Making a bootstrap see the offset charge of a loop of three Josephson junctions

Superconducting islands 1 and 2 and the ground, 0, are joined by the junctions 1–0 (area 0.5), 1–2 and 2–0. A junction of the default area, 1, has capacitance C and Josephson energy 1, in units of e²/2C. A further capacitance 2C joins 1–2. H = 4(n − g)ᵀc⁻¹(n − g) + V, where c is the capacitance matrix in units of C, nⱼ = −i ∂/∂φⱼ counts Cooper pairs, with no cut-off, the offset charges are g = (0.3, 0), and
  V = −0.5 cos φ₁ − cos φ₂ − cos(φ₁ − φ₂).
Bound the ground energy E₀.

Bounds, including those on the charging energy, ε and the shift, are rounded outwards (lower ones down, upper ones up). Gaps and percentages come from the printed numbers.

Here c = [3.5, −3; −3, 4], so the charging energy at g = 0 is 3.2n₁² + 4.8n₁n₂ + 2.8n₂². With the offsets it is 3.2n₁² + 4.8n₁n₂ + 2.8n₂² − 1.92n₁ − 1.44n₂ + 0.288. With uⱼ = exp(iφⱼ), n − g has the same commutators as n, so squares alone can't prove more than the ground energy at g = 0. But charges are integers, which makes each of these products P nonnegative:
  n₁(n₁ − 1), n₂(n₂ − 1), (n₁ + n₂)(n₁ + n₂ − 1), (n₁ − n₂)(n₁ − n₂ − 1)

Subtracting
  0.9(n₁ + n₂)(n₁ + n₂ − 1)
leaves the charging energy 2.3n₁² + 3n₁n₂ + 1.9n₂² − 1.02n₁ − 0.54n₂ + 0.288, which is at least 0.1706 for all real n. Its offset can only raise the energy, so E₀ ≥ 0.1706 + min ε, where ε is the local energy of any exp F under 2.3n₁² + 3n₁n₂ + 1.9n₂² + V. Take
  F = 0.17 cos φ₁ + 0.36 cos φ₂ + 0.52 cos(φ₁ − φ₂)
  ∂₁F = −0.17 sin φ₁ − 0.52 sin(φ₁ − φ₂)
  ∂₂F = −0.36 sin φ₂ + 0.52 sin(φ₁ − φ₂)
  ε = −0.318595 − 0.18388 cos φ₁ − 0.38672 cos φ₂ + 0.033235 cos 2φ₁ + 0.0918 cos(φ₁ + φ₂) − 0.4678 cos(φ₁ − φ₂) + 0.12312 cos 2φ₂ + 0.07072 cos(2φ₁ − φ₂) + 0.07488 cos(φ₁ − 2φ₂) + 0.16224 cos(2φ₁ − 2φ₂)
A sum of squares proves ε ≥ −1, so E₀ ≥ −0.8294. On the charge states (−1, 1), (0, 0), (0, 1), (1, −1), (1, 0),
  H = [1.968, −0.5, −0.25, 0, 0; −0.5, 0.288, −0.5, −0.5, −0.25; −0.25, −0.5, 1.648, 0, −0.5; 0, −0.5, 0, 1.008, −0.5; 0, −0.25, −0.5, −0.5, 1.568],
and the vector (0.25, 1, 0.37, 0.49, 0.35) gives E₀ ≤ −0.35.

Level L imposes ⟨O†O⟩ ≥ 0 on products of up to L of V's exponentials, or up to L − 1 and one charge, and ⟨O†PO⟩ ≥ 0 on products of up to L − 1. The duals are checked exactly. The gap is the distance to the best upper bound, relative to the shift E₀(g) − E₀(0) ≈ 0.148.

L | free moments | lower bound without P | with P | gap | seconds
1 | 20 | −0.90 | −0.84 | 2.3 | 0.02
2 | 98 | −0.6635 | −0.5217 | 0.18 | 0.3
3 | 248 | −0.6454 | −0.4967 | 0.011 | 10

A trial state with all |nⱼ| ≤ 15 gives E₀ ≤ −0.4950. At g = 0, the last bound without P and a similar trial state put E₀(0) in [−0.6454, −0.6433], so the shift lies in [0.1466, 0.1504]. At level 2 the heaviest term with P is about 1.2 O†PO, with P = (n₁ + n₂)(n₁ + n₂ − 1) and O ≈ 1 − 0.1u₁ − 0.1u₂ − 0.1u₂⁻¹ + 0.2u₁u₂⁻¹ − 0.1u₁⁻¹u₂, rounded to tenths and without any smaller terms.

kept at level 2 (selected cases) | lower bound | part of the full gain
no P | −0.6635 | 0%
only ⟨P⟩ ≥ 0 | −0.6125 | 36.0%
only single islands' P | −0.6406 | 16.1%
only P = n₁(n₁ − 1) | −0.6406 | 16.1%
only P = n₂(n₂ − 1) | −0.6635 | 0%
only P = (n₁ + n₂)(n₁ + n₂ − 1) | −0.5322 | 92.6%
everything | −0.5217 | 100%

The last optimum without P has ⟨n⟩ = g, and its least ⟨P⟩ is ⟨(n₁ + n₂)(n₁ + n₂ − 1)⟩ = −0.11, which no integer charge allows.

As the first offset varies:

g₁ | E₀, from level 2 and a trial state
0 | [−0.664, −0.643]
0.1 | [−0.650, −0.624]
0.2 | [−0.601, −0.571]
0.4 | [−0.439, −0.421]